Boundary terms in a cluster bound for the Hubbard model on the honeycomb lattice at n = 1

Spin-½ electrons move on an infinite two-dimensional lattice with sites A and B in each cell. Each cell's bonds, with the far end's cell offset in brackets, are A–B, B–A(1,0), B–A(0,1). Each site has three bonds.

  H = −Σ_bonds t T_ij + Σ_sites (U/2) q_i²,

with T_ij = Σ_σ (c†_iσ c_jσ + h.c.) and q_i = n_i − 1. Here t = 1 and U = 2. There is n = 1 electron per site, and e is the ground-state energy per site.

Take the cluster A01 B01 B10 A11, with sites numbered 1 to 4 in that order. Sites are named by position, so B10 is site B of cell (1,0). Which equalities between the means of equivalent operators raise its lower bound on e most, starting from equal weights?

Bounds are rounded outwards (lower ones down, upper ones up). Gaps and percentages come from the printed numbers.

Averaging a ground state over the lattice's symmetries keeps its energy and gives equivalent terms equal means. All sites are equivalent. So if a cluster operator h has the same total coefficient, for each type of term, as one cell of H, then 2e = ⟨h⟩, which is at least the lowest level λ of h over all sectors of particle number and Sᶻ. Particle–hole symmetry makes a chemical potential unnecessary. A cluster's means refer to the lowest state of h, or to a mixture if there are several. The cluster has the bonds 12 24 34. Equal weights give
  h = −(T_12 + T_24 + T_34) + 0.5(q_1² + q_2² + q_3² + q_4²),
and e ≥ −1.7877. The largest sector has 36 states. Some of the means that should agree are (uncertified)
  q_1² 0.382, q_2² 0.413;
  T_12 1.746, T_24 0.878.

Upper bounds come from trial states. Uncorrelated sites, filled at random so as to minimize just the on-site terms, have energy 0. A Hartree–Fock state with no appreciable local spins and about equal densities on all sites gives e ≤ −1.0744. Separate strips holding 11/12 of the bonds, in matrix-product states of bond dimension 50, give e ≤ −0.9159. A gap is the distance from a lower bound to −1.0744, relative to the energy 1.0744 gained over the uncorrelated sites.

If operators F and G are equivalent in the lattice, a multiple of F − G may be added to h, and the best one forces ⟨F⟩ = ⟨G⟩. Below, operators are averaged over the permutations generated by (1 3)(2 4). We write S_i for the spin at i and Y_ij = Σ_σ (c†_iσ c_jσ + h.c.)(n_i,−σ − n_j,−σ)². For the five types of operator whose means disagree most, among simple ones on up to three orbitals, imposing just the most violated relation gives
  Y_12 − Y_24, with mean 1.037: e ≥ −1.6880;
  T_12 − T_24, with mean 0.868: e ≥ −1.6916;
  q_2² T_34 − q_1² T_24, with mean 0.375: e ≥ −1.7168;
  S_2·S_4 − S_1·S_2, with mean 0.283: e ≥ −1.6958;
  q_2 q_4 − q_1 q_2, with mean 0.222: e ≥ −1.7228.
Each step below makes such trials and keeps the best, reoptimizing all coefficients. An arrow is a translation, and ~ another symmetry.
step | F | G | their sites | ⟨F⟩, ⟨G⟩ before | both after | lower bound | its rise as a share of the starting gap
1 | Y_12 | Y_24 | A01 B01 ~ B01 A11 | 1.583, 0.546 | 1.065 | −1.6880 | 14%
2 | q_2² | q_1² | B01 ~ A01 | 0.431, 0.319 | 0.411 | −1.6671 | 2.9%
3 | T_12 | T_24 | A01 B01 ~ B01 A11 | 1.389, 1.378 | 1.385 | −1.6657 | 0.2%

Step 1 brings in operators that h did not contain. Rounded to three decimals, which removes step 1, the final certificate adds to h
  0.76(q_2² − q_1²) + 0.5(T_12 − T_24).
With 0, 1, 2, … electrons the lowest levels are about 2.00, −0.61, −2.61, −3.01, −3.331, −3.01, −2.61, −0.61, 2.00. The proved minimum gives e ≥ −3.3313/2 ≥ −1.6657.

Optimizing the weights of H's terms imposes 2 relations and gives −1.6657. Whole families, with P_ij = c†_i↑ c†_i↓ c_j↓ c_j↑ + h.c. and X_ij = Σ_σ (c†_iσ c_jσ + h.c.)(n_i,−σ − ½), add next to nothing to that. The trials were of q_i q_j, S_i·S_j, P_ij, X_ij, Y_ij, q_i² q_j², q_k² T_ij and q_k² S_i·S_j, alone and in combination.

The gap 0.5913 of the best bound splits among the terms of H by the difference of their uncertified means:
term | coefficient per site | mean in the bound | in the best trial state | part of the gap
q_i² | 1 | 0.4111 | 0.5000 | 0.089
T_ij | −1.5 | 1.3845 | 1.0497 | 0.502

Result: −1.6657 ≤ e ≤ −1.0744, a gap of 55%. The lower bound comes from step 3, as worked above.